Lower bounds from spin-reflection positivity for a C₁₂H₁₀ non-Kekulé diradical with two hexagons in the Pariser–Parr–Pople model

The molecule is C₁₂H₁₀, with the SMILES [CH2]c1ccc2c([CH2])cccc2c1. Its 12 carbons, numbered in that order, have one π orbital each, and the 13 bonds are 1–2–…–7, 8–9–10–11–12, 2–12, 5–11 and 6–8. The Hamiltonian is H = −t Σ hᵢⱼ + U Σ nᵢ↑nᵢ↓ + Σ Vᵢⱼ(nᵢ − 1)(nⱼ − 1), where hᵢⱼ = Σσ (c†ᵢσ cⱼσ + h.c.) hops along a bond. Here t = 2.4 eV and U = 11.26 eV. The geometry is idealized as flat, with bonds of 1.4 Å, regular rings and radial bonds from the rings. The last sum has each pair of atoms once. At r Å apart, Vᵢⱼ is Ohno's form U/√(1 + (Ur/14.4)²) rounded to 0.01 eV, which at the shortest distances gives 7.59 eV at 1.40 Å, 5.25 eV at 2.425 Å and 4.68 eV at 2.80 Å.

E(M) is the lowest energy of this finite lattice model with 12 π electrons and Sᶻ = M, that is, with total spin at least M. We certify these energies and the spin gap.

Bounds are rounded outwards (lower ones down, upper ones up), unless marked ≈. Differences and percentages come from the printed numbers, and errors marked < are rounded up.

Atoms 1, 3, 5, 7, 8, 10 and 12 form one sublattice, against five in the other, and we start from half the difference, M = 1. Exchange particles and holes for the down spins, with a sign on one sublattice. A state becomes a 792×792 matrix W, indexed by the occupations a of seven up electrons and b of seven down holes. H acts as L(W) = TW + WT + D∘W, where T is the spinless hopping, ∘ multiplies entries, and D(a, b) = ½Σᵢⱼ Vᵢⱼ(aᵢ − bᵢ)(aⱼ − bⱼ) with Vᵢᵢ = 11.26 eV. Moving one electron from atom 1 to 2 costs D = 11.26 − 7.59 = 3.67 eV. The matrix V has no eigenvalue below 1.58 eV, so the cross term −a·Vb is minus a Gram matrix.

Replacing a Hermitian W by |W| can't raise that term and changes no other, so some lowest state has W₀ ⪰ 0 (Lieb). If W ≻ 0 and L(W) ⪰ eW, then E(1) tr(W₀W) = tr(W₀L(W)) ≥ e tr(W₀W). This matrix form of Barta's bound needs only 792×792 factorizations for 627,264 amplitudes. The Hückel levels are ±5.699, ±4.360, ±3.394, ±2.776, ±2.040 and 0 (twice) eV. W = 1 has L(W) = 2T, so the lowest seven give e ≈ 2×(−18.269) = −36.538 eV. The best determinant found gives −25.18869 eV and a converged Lanczos vector −26.49398 eV. Errors below are measured from the latter, as shares of the correlation energy between the two, 1.30529 eV.

The matrix exp(−βT) is a projected spin-density-wave state, and multiplying its entries by exp(−gD), a Jastrow factor, keeps it positive (β and g are in 1/eV). With tr W² = 1 and δ = 10⁻⁷ added to the diagonal, the largest e and the Rayleigh quotient bracket E(1) (a dash is below −100):

β | g = 0 | g = 0.02 | g = 0.05 | g = 0.07 | g = 0.1
0.3 | [−39, −23.5] | [−29.3, −23.3] | [−28.4, −22.6] | [−28.6, −22.1] | [−29.2, −21.0]
0.5 | [–, −24.9] | [−76, −25.2] | [−30.4, −25.3] | [−27.6, −25.2] | [−28.2, −24.7]
0.7 | [–, −25.0] | [–, −25.56] | [−43, −25.97] | [−29.9, −26.03] | [−28.7, −25.83]
1.5 | [–, −24.5] | [–, −25.3] | [−75, −26.01] | [−60, −26.24] | [−47, −26.30]
3 | [–, −24.4] | [–, −25.2] | [–, −25.93] | [–, −26.18] | [–, −26.27]
10 | [–, −24.4] | [–, −25.2] | [–, −25.93] | [–, −26.18] | [–, −26.27]

The best lower bound here, at β = 0.5 and g = 0.07, errs by 85%, and the best upper bound, at β = 1.5 and g = 0.1, by 15%. The latter state's own lower bound is worse than that of W = 1. Lanczos vectors grown from W = 1 needn't be positive, so δ is tuned for their lower bounds.

steps | least eigenvalue of W | δ | E(1) ≥ | error | E(1) ≤ | error
4 | −0.04 | 0.1 | −31.37 | 374% | −20.568 | 454%
8 | −0.01 | 0.1 | −28.10 | 123% | −25.612 | 68%
12 | −0.004 | 0.1 | −30.32 | 293% | −26.429 | 5.0%
16 | −6×10⁻⁴ | 0.01 | −29.59 | 237% | −26.4898 | 0.32%
24 | −10⁻⁴ | 0.001 | −26.95 | 35% | −26.49391 | 0.0054%
32 | −10⁻⁵ | 10⁻⁴ | −26.542 | 3.7% | −26.49398 | <0.0008%

After 102 Lanczos steps, W's eigenvalues begin 0.939, 0.159, 0.137, 0.124 and 0.110, and three of the 792 are below 10⁻⁷. With δ = 10⁻⁹ it proves −26.49400 ≤ E(1) ≤ −26.49398 eV, in 10 s. Other sectors go the same way.

M | size of W | free electrons | E(M) ≥ | E(M) ≤ | E(M) − E(M − 1)
0 | 924 | −36.538 | −26.4940 | −26.4939 | –
1 | 792 | −36.538 | −26.4940 | −26.4939 | [−0.0001, 0.0001]
2 | 495 | −32.458 | −23.2639 | −23.2638 | [3.2300, 3.2302]
3 | 220 | −26.906 | −18.9056 | −18.9055 | [4.3582, 4.3584]
4 | 66 | −20.118 | −13.8199 | −13.8198 | [5.0856, 5.0858]
5 | 12 | −11.398 | −7.6087 | −7.6086 | [6.2111, 6.2113]
6 | 1 | 0.000 | 0.0000 | 0.0000 | [7.6086, 7.6087]

So E(1) belongs to a triplet, no state lies more than 0.0001 eV below it, and the lowest state of higher spin is 3.2300 to 3.2302 eV above it, against 4.080 eV for free electrons.